Lower bounds from smaller clusters, for a biexciton with hole mass 5 and electron mass 1

Four point charges move in continuous three-dimensional space, with H = Σ pᵢ²/2mᵢ + Σᵢ<ⱼ qᵢqⱼ/rᵢⱼ and ħ = 1. Particles 1 to 4 have charges +1, +1, −1, −1 and masses 5, 5, 1, 1. E is the bottom of the spectrum, at zero total momentum, with identical particles symmetric in space. Labels such as 13 name groups of particles. Bound E by splitting H.

Bounds are rounded outwards (lower ones down, upper ones up). Gaps, and percentages of them, come from the printed numbers.

If H is split into pieces, E is at least the sum of their ground energies. An attraction −g/r with kinetic energy νk²/2, where the momentum k is conjugate to the separation, has the ground energy −g²/(2ν). An isolated pair has ν = 1/mᵢ + 1/mⱼ:
attracting pairs | g | ν | energy alone
13, 14, 23, 24 | 1 | 1.2 | −5/12

Drop the repulsions (12, 34) and divide each particle's kinetic energy equally among its attractions. Rounded down, the pairs get ν₁₃ = ν₁₄ = ν₂₃ = ν₂₄ = 0.6, so E ≥ −½[4 × 1/0.6] ≥ −3.3334. Tuning the shares was found to gain under 1%.

At zero total momentum p₁ can be eliminated, and any combination Σcₙpₙ with cⱼ − cᵢ = 1 (and c₁ = 0) is conjugate to the separation of i and j. A semidefinite program picks
k₁₃ = 0.352p₂ + p₃ + 0.213p₄, ν₁₃ = 0.806
k₁₄ = 0.352p₂ + 0.213p₃ + p₄, ν₁₄ = 0.806
k₂₃ = −0.352p₂ + 0.648p₃ − 0.138p₄, ν₂₃ = 0.806
k₂₄ = −0.352p₂ − 0.138p₃ + 0.648p₄, ν₂₄ = 0.806
To three decimals, Σνk² is 0.399p₂² + 1.196p₃² + 1.196p₄² + 0.399p₂·p₃ + 0.399p₂·p₄ + 0.398p₃·p₄, and twice the kinetic energy is 0.4p₂² + 1.2p₃² + 1.2p₄² + 0.4p₂·p₃ + 0.4p₂·p₄ + 0.4p₃·p₄. Unrounded, the latter minus the former is positive semidefinite. So E ≥ −½[4 × 1/0.806] ≥ −2.4814.

A triple can also keep part of a repulsion. Each takes a positive part of the kinetic form, which fixes its three ν (rounded here, with their shares of the isolated values; the rest of each is spent in triples that lack that pair). Its energy is at least inf (hφ)/φ for its Hamiltonian h and any φ > 0 (Barta). Here log φ is a polynomial of 255 terms in compactified distances, and Bernstein expansions verify the infimum. With optimized shares:
134 (and likewise 234): potential −0.45/r₁₃ − 0.45/r₁₄ + 0.5/r₃₄, with ν₁₃ = 0.4202 (35%), ν₁₄ = 0.4202 (35%), ν₃₄ = 0.1582 (7.9%). Its pair 13 alone would have −0.2410, and the triple is above −0.24424.
123 (and likewise 124): potential −0.55/r₁₃ − 0.55/r₂₃ + 0.5/r₁₂, with ν₁₃ = 0.6935 (58%), ν₂₃ = 0.6935 (58%), ν₁₂ = 0.0158 (4.0%). Its pair 13 alone would have −0.2181, and the triple is above −0.27325.
So E ≥ −2 × 0.24424 − 2 × 0.27325 ≥ −1.0350.

Alternatively, keep all six forces. At each distance R of its nuclei, a hydrogen molecule's electrons lie above the clamped curve W(R), which includes 1/R and is bounded below separately. Let −ε(s) be the resulting lower bound on the nuclear motion sk²/2 + W, so that ε(0) = 1.1746. Let 3 and 4 play the molecule's electrons, with an inverse mass of at least a = 1, and keep only the relative motion of 1 and 2, whose inverse masses, rounded down, add up to ν = 0.4. Scaling gives s = ν/a ≥ 0.4, and E ≥ −ε/a = −1.0291/1 ≥ −1.0291. Better, give a share θ of the whole potential to this molecule, with a = 0.996, and the rest to a second, of opposite charges, in which 1 and 2 play the electrons, with inverse mass b = 0.17. What is left lets the nuclei vibrate with s = (0.4 − 2b)/a ≥ 0.06 and (2 − 2a)/b ≥ 0.047. So E ≥ −1.1066θ²/a − 1.1137(1 − θ)²/b, whose maximum, near θ = 0.855, is at least −0.9500.

From above, 200 correlated Gaussians give E ≤ −0.8810, in ball arithmetic. Relative to that energy:
pieces | E ≥ | gap | seconds
pairs, equal shares | −3.3334 | 278% | –
pairs, mixed momenta | −2.4814 | 182% | 0.02
triples | −1.0350 | 17% | 44
one hydrogen molecule | −1.0291 | 17% | –
two hydrogen molecules | −0.9500 | 7.8% | –
Thus −0.9500 ≤ E ≤ −0.8810, from the row for two hydrogen molecules. Triples close 90% of the gap that pairs leave.

The rest is uncertified. The triples' own trial energies add up to −1.0284, so up to about 4.3% of their gap comes from bounding them, and the rest from the splitting. With the repulsions dropped, the best triples would give about −2.37. In the Gaussian state the repulsion is 0.434 (12) and 0.398 (34), or 52% of the pairs' gap of 1.6004. Each triple's mean in that state exceeds its bound. The last column is the loss, relative to |E|, of the best splitting without that triple and its copies.
triple | mean | excess, over all copies | loss without it
134 (×2) | −0.19252 | 0.10344 | 47%
123 (×2) | −0.24803 | 0.05044 | 79%

The relaxations' optimal ⟨1/r⟩, beside the Gaussian state's:
pairs | coupling | pairs' optimum | triples' optimum | Gaussians
12 | +1 | dropped | 0.41 | 0.434
13, 14, 23, 24 | −1 | 1.24 | 0.68 | 0.649
34 | +1 | dropped | 0.26 | 0.398